The electric field gradient at N in trans-HSNO from density matrices under an energy cap

HSNO is a chain H–S–N–O with dihedral angle τ (0° is cis), with z pointing from S to N and H in the yz plane on the +y side. It has S–H = 1.35 Å, S–N = 1.91 Å, O–N = 1.17 Å, ∠HSN = 90°, ∠ONS = 116° and τ = 180°. Ĥ is the Coulomb Hamiltonian of 8 electrons (24 more are frozen) in 8 orbitals: 2a″² 12a′² 3a″² 13a′² of Hartree–Fock (RHF) in cc-pVDZ, and the 4 virtual combinations closest to the STO-3G space. Its rounded integrals define a finite-basis problem, not the continuum one. Energies are in mEh, with totals counted from E(RHF) = −527.326 Eh. The Fock levels are 2a″ −649 (55% on O), 12a′ −543 (63% on S), 3a″ −398 (94% on S), 13a′ −387 (38% on S), 4a″ 140 (58% on N), 14a′ 209 (51% on S), 15a′ 394 and 16a′ 785 (54% on N). Percentages are uncertified weights of orbitals on atoms and, below, of vectors in excitations i → a of the RHF determinant (only the largest are listed).

ψ is the lowest of 900 ¹A′ states (in Cs), and A is the electric field gradient at N, Σq(3x² − r²)/r⁵ over all other charges q, about that nucleus (in a.u.). Operators are projected on these states. Enclose ⟨A⟩ in ψ by semidefinite programs over the 583 elements of the one- and two-electron density matrices, given the electron number N, the spin S and an upper bound U on the energy. Bounds are rounded outwards. Widths are taken from the printed bounds; other table entries, intermediate steps and diagnostics use unrounded values.

The one-electron matrix of A has the rounded eigenvalues −2.683, 0.006, 0.008, 0.014, 0.025, 0.04, 1.004, 1.216, and the nuclei and frozen electrons add 1.871. Filling the unrounded ones from either end with 4 pairs gives A₋ = −3.45 ≤ A ≤ A₊ = 6.45. Shell by shell, RHF gives 1.8709 (nuclei and frozen electrons) − 2×0.7610 (2a″) + 2×0.0209 (12a′) + 2×0.0097 (3a″) + 2×0.3450 (13a′) ≈ 1.100. Every state has ⟨O†O⟩ ≥ 0 for O ~ aa (D), a†a† (Q) and a†a (G), and ⟨O†O + OO†⟩ ≥ 0 for aaa (T1) and a†aa (T2). For O ~ a†a that keep its spin and spatial symmetry, the eigenstate ψ also obeys 13 Brillouin equations ⟨[Ĥ, O]⟩ = 0 (B) and, being the lowest, stability, ⟨[O†, [Ĥ, O]]⟩ ≥ 0 (St). So ⟨A⟩ lies between the extremes of A over all density matrices that pass these tests and have ⟨Ĥ⟩ ≤ U; no gap is needed. With U = −74.19, from full CI, verified dual solutions give these intervals, whose widths are in units of 0.240, the distance from RHF's 1.100 to the uncertified true 0.860:
conditions | largest block | seconds | energy ≥ | ⟨A⟩ | width
D and occupations ≤ 2 | 21 | 1.2 | −2994 | [−3.43, 6.41] | 41
DQ | 21 | 1.1 | −1305 | [−2.77, 4.57] | 31
DQG | 34 | 3.0 | −81.3 | [0.40, 1.23] | 3.5
DQG + B | 34 | 2.8 | −81.3 | [0.59, 1.01] | 1.8
DQG + T1 + T2 | 260 | 110 | −74.52 | [0.77, 0.95] | 0.75
DQG + T1 + T2 + B | 260 | 100 | −74.52 | [0.817, 0.895] | 0.33

B removes 49% of the DQG width. It cannot raise the energy bound, since the relaxed set is closed under orbital rotations. T1 and T2 take the distance from that bound to U from 7.11 to 0.33, for which a square-root law predicts a width of 0.83×√(0.33/7.11) ≈ 0.18; it is 0.18. Keeping occupations between 0 and 2, DQG + B gives [0.48, 1.07] without D, [0.05, 1.08] without Q and [−2.46, 4.46] without G.

On states of this N and S, with the squares O†O sorted by O's spin, the DQG certificates read, with rounded multipliers, A − 0.40 ⪰ 0.0318(U − Ĥ) + squares, whose mean in ψ includes 63% from singlet G, 16% from triplet G and 8.7% from singlet Q; and 1.23 − A ⪰ 0.0274(U − Ĥ) + squares, whose mean in ψ includes 64% from singlet G, 11% from triplet G and 9.5% from singlet D. DQG's extreme one-electron density matrices (uncertified) differ most in:
element | of A | at the minimum | in ψ | at the maximum
2a″–4a″ | 1.239 | −0.136 | −0.038 | 0.068
13a′–14a′ | 0.432 | −0.153 | −0.053 | 0.017
3a″–4a″ | 0.009 | 0.202 | 0.074 | 0.035
4a″ | −1.885 | 0.176 | 0.100 | 0.081
The minimum has |⟨[Ĥ, O]⟩| = 140 for the rotation of 2a″ into 4a″, and a violated doublet T2 condition, led by a†(14a′) a(14a′) a(13a′). The maximum has |⟨[Ĥ, O]⟩| = 160 for the rotation of 2a″ into 4a″, and a violated doublet T2 condition, led by a†(2a″) a(2a″) a(4a″).

Looser caps give these intervals, beside the extremes over genuine states under the same cap:
cap U | all ¹A′ states (uncertified) | DQG | DQG + B | DQG + B + St
none | – | [−3.45, 6.45] | [−3.36, 6.35] | [−3.34, 5.91]
0 (RHF) | [−0.67, 2.07] | [−0.84, 2.12] | [−0.47, 1.46] | [−0.47, 1.46]
−70.8 (CISD) | [0.58, 1.13] | [0.30, 1.32] | [0.53, 1.05] | [0.53, 1.05]
−74.19 (full CI) | [0.852, 0.869] | [0.40, 1.23] | [0.59, 1.01] | [0.59, 1.01]

Under the RHF cap, DQG + B gives a narrower interval than perfect knowledge of which density matrices belong to states would. The RHF value, 1.1001, is first excluded by DQG + B, and DQG + T1 + T2 + B proves that correlation in this space lowers ⟨A⟩ by 0.205 to 0.284 a.u. ⟨A⟩ is positive, as DQG is the first to prove.